H₈⁷⁺ as a square antiprism: a two-sided bound from Temple's inequality, with the next level bounded by Sturmians

An electron moves around these fixed nuclei, with positions (x, y, z) in bohr:
  1: charge 1 at (1.27, 0, 0.76)
  2: charge 1 at (0, 1.27, 0.76)
  3: charge 1 at (−1.27, 0, 0.76)
  4: charge 1 at (0, −1.27, 0.76)
  5: charge 1 at (0.9, 0.9, −0.76)
  6: charge 1 at (−0.9, 0.9, −0.76)
  7: charge 1 at (−0.9, −0.9, −0.76)
  8: charge 1 at (0.9, −0.9, −0.76)
E is the ground-state energy. In atomic units, without the constant repulsion between the nuclei, H = −∇²/2 + V, where V is the sum over the nuclei of −(charge)/(distance from the nucleus). Write Δ for ∇².
A variational calculation with many Gaussians gives E ≈ −4.5340 (computed). It guides the search, but the proof does not rely on it. The task is to bound E from both sides, without a basis set. Proved bounds are rounded outwards at each step, and the window comes from the printed bounds.

Let E₁ be the next level among states that are even in x and y, as the lowest one is. On these states (H − E)(H − E₁) ≥ 0, as no level lies between. For a trial state with mean ⟨H⟩ < E₁ and variance σ² = ⟨H²⟩ − ⟨H⟩², that gives
  ⟨H⟩ − σ²/(E₁ − ⟨H⟩) ≤ E ≤ ⟨H⟩ (Temple's inequality).
E₁ may be replaced by a proved lower bound that is still above ⟨H⟩, but not by a variational estimate, which is too high. So first bound E₁ from below.

Let T = (k² − ∇²)/2. By the Birman–Schwinger principle, H has as many levels below −k²/2 as −kT⁻¹V has eigenvalues above k. For one nucleus of charge Z, that operator's eigenvalues are Z/n, and its eigenfunctions are the Sturmians of shell n, which are hydrogen-like orbitals that all have the exponent k. Keep the shells n ≤ N on each nucleus, and raise its other eigenvalues to Z/(N + 1). In the inner product ⟨f|T|g⟩, that gives
  −kT⁻¹V ≤ C + F,
where the number C is the sum of Z/(N + 1) over the nuclei, and F is the sum of Z(1/n − 1/(N + 1)) times the projection on each shell that is kept. F has finite rank, so its eigenvalues are those of a small matrix of the Sturmians' overlaps. These are polynomials times exponentials, such as (1 + kR) exp(−kR) for two 1s Sturmians a distance R apart. If C plus F's second largest eigenvalue on these states is at most k, then E₁ ≥ −k²/2. Here are the smallest such k, rounded up, as shells are added:
  N | size of the matrix | C | k | F's two largest eigenvalues | −k²/2, rounded down
  1 | 3 | 4.000 | 4.51 | 0.506, 0.500 | −10.18
  2 | 13 | 2.667 | 3.34 | 0.742, 0.672 | −5.58
  3 | 34 | 2.000 | 2.86 | 1.207, 0.849 | −4.09
At k = 2.86, the condition was verified in interval arithmetic, which proves E₁ ≥ −4.09.

Terms that are alike share a coefficient, and are written as sums:
  Σ is over all the nuclei
  Σ_K is over the pairs (1, 2), (1, 4), (2, 3), (3, 4), (5, 6), (5, 8), (6, 7) and (7, 8), 1.8 apart
  Σ_L is over the pairs (1, 5), (1, 8), (2, 5), (2, 6), (3, 6), (3, 7), (4, 7) and (4, 8), 1.8 apart
  Σ_M is over the pairs (1, 3), (2, 4), (5, 7) and (6, 8), 2.5 apart
  Σ_T is over the triples (1, 2, 5), (1, 4, 8), (2, 3, 6), (3, 4, 7), (5, 6, 2), (5, 8, 1), (6, 7, 3) and (7, 8, 4)
  Σ_U is over the triples (1, 2, 3), (1, 4, 3), (2, 1, 4), (2, 3, 4), (5, 6, 7), (5, 8, 7), (6, 5, 8) and (6, 7, 8)
Inside a sum, a, b and d are the electron's distances from the first, second and third nucleus. So |∇a| = 1 and Δa = 2/a, and c = ∇a·∇b is the cosine of the angle between the directions to the two nuclei. Also r² = x² + y² + z².

Now take ψ = P, with P a combination of Slater-like functions, so that Hψ = VP − ΔP/2. The variance is the mean square of Hψ/ψ − ⟨H⟩, the deviation of the local energy. The tables of regions show where that is large, but do not steer the search. Each round scans a fixed list of functions, with exponents and constants sized from the variational calculation, skipping any that are nearly combinations of those in use. Of the candidates that do not raise ⟨H⟩ too far, it keeps the one that gives the least σ². The others shown are sampled afterwards, favouring a low σ² or ⟨H⟩ but leaving out near-ties with the one kept. These rounds are only computed, and the last state is then treated rigorously.

Using the computed E, draw an exponent at random near 0.9√(−2E), and round it. Start with equal orbitals on all the nuclei, P = Σ(exp(−2.6a)).
Then ⟨H⟩ ≈ −3.67 and σ² ≈ 12. As ⟨H⟩ is above −4.09, this gives no lower bound yet.

Round 1. The variance comes from these regions:
  region | probability | share of σ² | mean deviation there
  within 0.5 of a nucleus | 38% | 86% | 2
  elsewhere | 62% | 14% | −1.5
Some of the candidates have these Laplacians:
  f = Σ_M(exp(−0.52a − 2.08b) + exp(−2.08a − 0.52b)), Δf = Σ_M((−1.04/a − 4.16/b + 0.2704(17 + 8c)) exp(−0.52a − 2.08b) + (−4.16/a − 1.04/b + 0.2704(17 + 8c)) exp(−2.08a − 0.52b)).
  f = Σ_M(exp(−1.3a − 1.3b)), Δf = Σ_M((−2.6/a − 2.6/b + 3.38(1 + c)) exp(−1.3a − 1.3b)).
With the coefficients that minimize σ² for each of the 77 candidates, the results include:
  function | its coefficient | ⟨H⟩ | σ²
  Σ_T((a + b + d) exp(−0.87a − 0.87b − 0.87d)) | 4.9 | −4.483 | 0.101
  Σ_M(exp(−0.52a − 2.08b) + exp(−2.08a − 0.52b)) | −5.9 | −4.447 | 0.361
  Σ_U((a + b + d) exp(−0.87a − 0.87b − 0.87d)) | 5.3 | −4.473 | 0.136
  Σ_M(exp(−1.3a − 1.3b)) | 120 | −4.414 | 0.332
Keep Σ_T((a + b + d) exp(−0.87a − 0.87b − 0.87d)). Rounded, P = Σ(exp(−2.6a)) + 5 Σ_T((a + b + d) exp(−0.87a − 0.87b − 0.87d)).
Then ⟨H⟩ ≈ −4.48 and σ² ≈ 0.10. Temple's correction is about 0.10/0.39 ≈ 0.26.

Round 2. The variance comes from these regions:
  region | probability | share of σ² | mean deviation there
  within 0.5 of a nucleus | 15% | 6% | −0.09
  in between | 85% | 93% | 0.01
  over 2 from every nucleus | under 0.5% | 1% | 0.6
Some of the candidates have these Laplacians:
  f = Σ(a³ exp(−2.6a)), Δf = Σ((12a − 20.8a² + 6.76a³) exp(−2.6a)).
  f = exp(−2.6√(3 + r²)), Δf = (6.76r²/(3 + r²) + 2.6r²/((3 + r²)√(3 + r²)) − 7.8/√(3 + r²)) exp(−2.6√(3 + r²)).
  f = Σ_L(exp(−1.3a − 2.6b) + exp(−2.6a − 1.3b)), Δf = Σ_L((−2.6/a − 5.2/b + 1.69(5 + 4c)) exp(−1.3a − 2.6b) + (−5.2/a − 2.6/b + 1.69(5 + 4c)) exp(−2.6a − 1.3b)).
  f = Σ_M(ab exp(−1.3a − 1.3b)), Δf = Σ_M((2a/b + 2b/a − 2.6a(2 + c) − 2.6b(2 + c) + 2c + 3.38ab(1 + c)) exp(−1.3a − 1.3b)).
  f = Σ_L((a + b) exp(−1.3a − 1.3b)), Δf = Σ_L((2/a − 2.6(a + b)/a + 2/b − 2.6(a + b)/b − 5.2(1 + c) + 3.38(1 + c)(a + b)) exp(−1.3a − 1.3b)).
With the coefficients that minimize σ² for each of the 76 candidates, the results include:
  function | its coefficient | ⟨H⟩ | σ²
  Σ(a³ exp(−2.6a)) | −0.64 | −4.4925 | 0.0884
  exp(−2.6√(3 + r²)) | 180 | −4.5211 | 0.0461
  Σ_L(exp(−1.3a − 2.6b) + exp(−2.6a − 1.3b)) | no gain (meaning under about 1%)
  Σ_K(exp(−2.6b)/(1 + a) + exp(−2.6a)/(1 + b)) | −1.9 | −4.4979 | 0.0814
  Σ_M(ab exp(−1.3a − 1.3b)) | 2.1 | −4.4860 | 0.0979
  Σ_M(exp(−1.3a − 1.3b)) | 25 | −4.5181 | 0.0408
  Σ_L((a + b) exp(−1.3a − 1.3b)) | −8.8 | −4.5204 | 0.0442
Keep Σ_M(exp(−1.3a − 1.3b)). Rounded, P = Σ(exp(−2.6a)) + 5 Σ_T((a + b + d) exp(−0.87a − 0.87b − 0.87d)) + 25 Σ_M(exp(−1.3a − 1.3b)).
Then ⟨H⟩ ≈ −4.518 and σ² ≈ 0.042. Temple's correction is about 0.042/0.43 ≈ 0.098.

Round 3. The variance comes from these regions:
  region | probability | share of σ² | mean deviation there
  within 0.5 of a nucleus | 14% | 7% | −0.12
  in between | 86% | 91% | 0.02
  over 2 from every nucleus | under 0.5% | 2% | 0.5
Some of the candidates have these Laplacians:
  f = r² exp(−2.6√(3 + r²)), Δf = (6 + 6.76r⁴/(3 + r²) + 2.6r⁴/((3 + r²)√(3 + r²)) − 18.2r²/√(3 + r²)) exp(−2.6√(3 + r²)).
  f = Σ(exp(−4a)), Δf = Σ((16 − 8/a) exp(−4a)).
  f = z² exp(−2.6√(3 + r²))/(3 + r²), Δf = (2/(3 + r²) − 18.2z²/((3 + r²)√(3 + r²)) − 14z²/(3 + r²)² + 6.76r²z²/(3 + r²)² + 13r²z²/((3 + r²)²√(3 + r²)) + 8r²z²/(3 + r²)³) exp(−2.6√(3 + r²)).
  f = Σ(exp(−2.6a)/(3 + a)), Δf = Σ((−5.2/(a(3 + a)) + 6.76/(3 + a) − 2/(a(3 + a)²) + 5.2/(3 + a)² + 2/(3 + a)³) exp(−2.6a)).
  f = Σ(a² exp(−10a)), Δf = Σ((6 − 60a + 100a²) exp(−10a)).
  f = Σ(a² exp(−2.6a)), Δf = Σ((6 − 15.6a + 6.76a²) exp(−2.6a)).
With the coefficients that minimize σ² for each of the 75 candidates, the results include:
  function | its coefficient | ⟨H⟩ | σ²
  r² exp(−2.6√(3 + r²)) | −110 | −4.5308 | 0.0137
  Σ(exp(−4a)) | −0.16 | −4.5176 | 0.0402
  z² exp(−2.6√(3 + r²))/(3 + r²) | −1000 | −4.5305 | 0.0154
  Σ(exp(−2.6a)/(3 + a)) | no gain
  Σ(a² exp(−10a)) | 3.8 | −4.5181 | 0.0398
  Σ(a² exp(−2.6a)) | −2.5 | −4.5271 | 0.0238
Keep r² exp(−2.6√(3 + r²)). Rounded, P = Σ(exp(−2.6a)) + 7 Σ_T((a + b + d) exp(−0.87a − 0.87b − 0.87d)) + 27 Σ_M(exp(−1.3a − 1.3b)) − 110r² exp(−2.6√(3 + r²)).
Then ⟨H⟩ ≈ −4.531 and σ² ≈ 0.014. Temple's correction is about 0.014/0.44 ≈ 0.032.

Round 4. The variance comes from these regions:
  region | probability | share of σ² | mean deviation there
  within 0.5 of a nucleus | 14% | 9% | −0.06
  in between | 86% | 89% | 0.01
  over 2 from every nucleus | under 0.5% | 2% | −0.05
Some of the candidates have these Laplacians:
  f = Σ_K((a² − b²) exp(−4a) + (b² − a²) exp(−4b)), Δf = Σ_K((−24a + 8b²/a + 16a² − 16b² + 16bc) exp(−4a) + (8a²/b − 24b − 16a² + 16ac + 16b²) exp(−4b)).
  f = Σ_M(exp(−1.3a − 1.3b)/(a + b)), Δf = Σ_M((−2.6/(a(a + b)) − 2.6/(b(a + b)) + 3.38(1 + c)/(a + b) − 2/(a(a + b)²) − 2/(b(a + b)²) + 5.2(1 + c)/(a + b)² + 4(1 + c)/(a + b)³) exp(−1.3a − 1.3b)).
With the coefficients that minimize σ² for each of the 74 candidates, the results include:
  function | its coefficient | ⟨H⟩ | σ²
  Σ(a³ exp(−2.6a)) | −0.27 | −4.5309 | 0.0129
  Σ_K((a² − b²) exp(−4a) + (b² − a²) exp(−4b)) | 0.032 | −4.5310 | 0.0127
  Σ_T(exp(−0.87a − 0.87b − 0.87d)) | 9.6 | −4.5321 | 0.00824
  Σ_M(exp(−1.3a − 1.3b)/(a + b)) | −55 | −4.5323 | 0.00977
  Σ_L((a + b) exp(−1.3a − 1.3b)) | −5.3 | −4.5323 | 0.00991
  Σ_M(exp(−0.52a − 2.08b) + exp(−2.08a − 0.52b)) | −230 | −4.5313 | 0.0116
Keep Σ_T(exp(−0.87a − 0.87b − 0.87d)). Rounded, P = Σ(exp(−2.6a)) + 5.6 Σ_T((a + b + d) exp(−0.87a − 0.87b − 0.87d)) + 34 Σ_M(exp(−1.3a − 1.3b)) − 100r² exp(−2.6√(3 + r²)) + 10 Σ_T(exp(−0.87a − 0.87b − 0.87d)).
Then ⟨H⟩ ≈ −4.532 and σ² ≈ 0.0083. Temple's correction is about 0.0083/0.44 ≈ 0.019.

Round 5. The variance comes from these regions:
  region | probability | share of σ² | mean deviation there
  within 0.5 of a nucleus | 14% | 13% | −0.03
  in between | 86% | 85% | 0.01
  over 2 from every nucleus | under 0.5% | 2% | −0.16
Some of the candidates have these Laplacians:
  f = z² exp(−2.6√(1 + r²))/(1 + r²), Δf = (2/(1 + r²) − 18.2z²/((1 + r²)√(1 + r²)) − 14z²/(1 + r²)² + 6.76r²z²/(1 + r²)² + 13r²z²/((1 + r²)²√(1 + r²)) + 8r²z²/(1 + r²)³) exp(−2.6√(1 + r²)).
  f = Σ_K((a + b) exp(−1.3a − 1.3b)), Δf = Σ_K((2/a − 2.6(a + b)/a + 2/b − 2.6(a + b)/b − 5.2(1 + c) + 3.38(1 + c)(a + b)) exp(−1.3a − 1.3b)).
  f = Σ_L((a² − b²) exp(−4a) + (b² − a²) exp(−4b)), Δf = Σ_L((−24a + 8b²/a + 16a² − 16b² + 16bc) exp(−4a) + (8a²/b − 24b − 16a² + 16ac + 16b²) exp(−4b)).
With the coefficients that minimize σ² for each of the 73 candidates, the results include:
  function | its coefficient | ⟨H⟩ | σ²
  Σ_U(abd exp(−0.87a − 0.87b − 0.87d)) | 0.74 | −4.53269 | 0.00694
  z² exp(−2.6√(1 + r²))/(1 + r²) | −24 | −4.53276 | 0.00647
  Σ_K((a + b) exp(−1.3a − 1.3b)) | 5.5 | −4.53338 | 0.00310
  Σ_U((a + b + d) exp(−0.87a − 0.87b − 0.87d)) | 3.6 | −4.53357 | 0.00284
  Σ_L((a² − b²) exp(−4a) + (b² − a²) exp(−4b)) | 0.024 | −4.53217 | 0.00789
Keep Σ_U((a + b + d) exp(−0.87a − 0.87b − 0.87d)). Rounded, P = Σ(exp(−2.6a)) + 3.3 Σ_T((a + b + d) exp(−0.87a − 0.87b − 0.87d)) + 7 Σ_M(exp(−1.3a − 1.3b)) − 120r² exp(−2.6√(3 + r²)) + 9.4 Σ_T(exp(−0.87a − 0.87b − 0.87d)) + 3.6 Σ_U((a + b + d) exp(−0.87a − 0.87b − 0.87d)).
Then ⟨H⟩ ≈ −4.5335 and σ² ≈ 0.0029. Temple's correction is about 0.0029/0.44 ≈ 0.0066.
One more round still finds a gain, but only five rounds were planned, so stop here.

For the last state kept, integration with interval arithmetic on boxes, with separate bounds at the nuclei and far away, gives −4.53399 ≤ ⟨H⟩ ≤ −4.53309 and σ² ≤ 0.00296. Temple's correction is at most 0.00296/0.443 ≤ 0.00669, which proves −4.54068 ≤ E ≤ −4.53309, a window of 0.0076.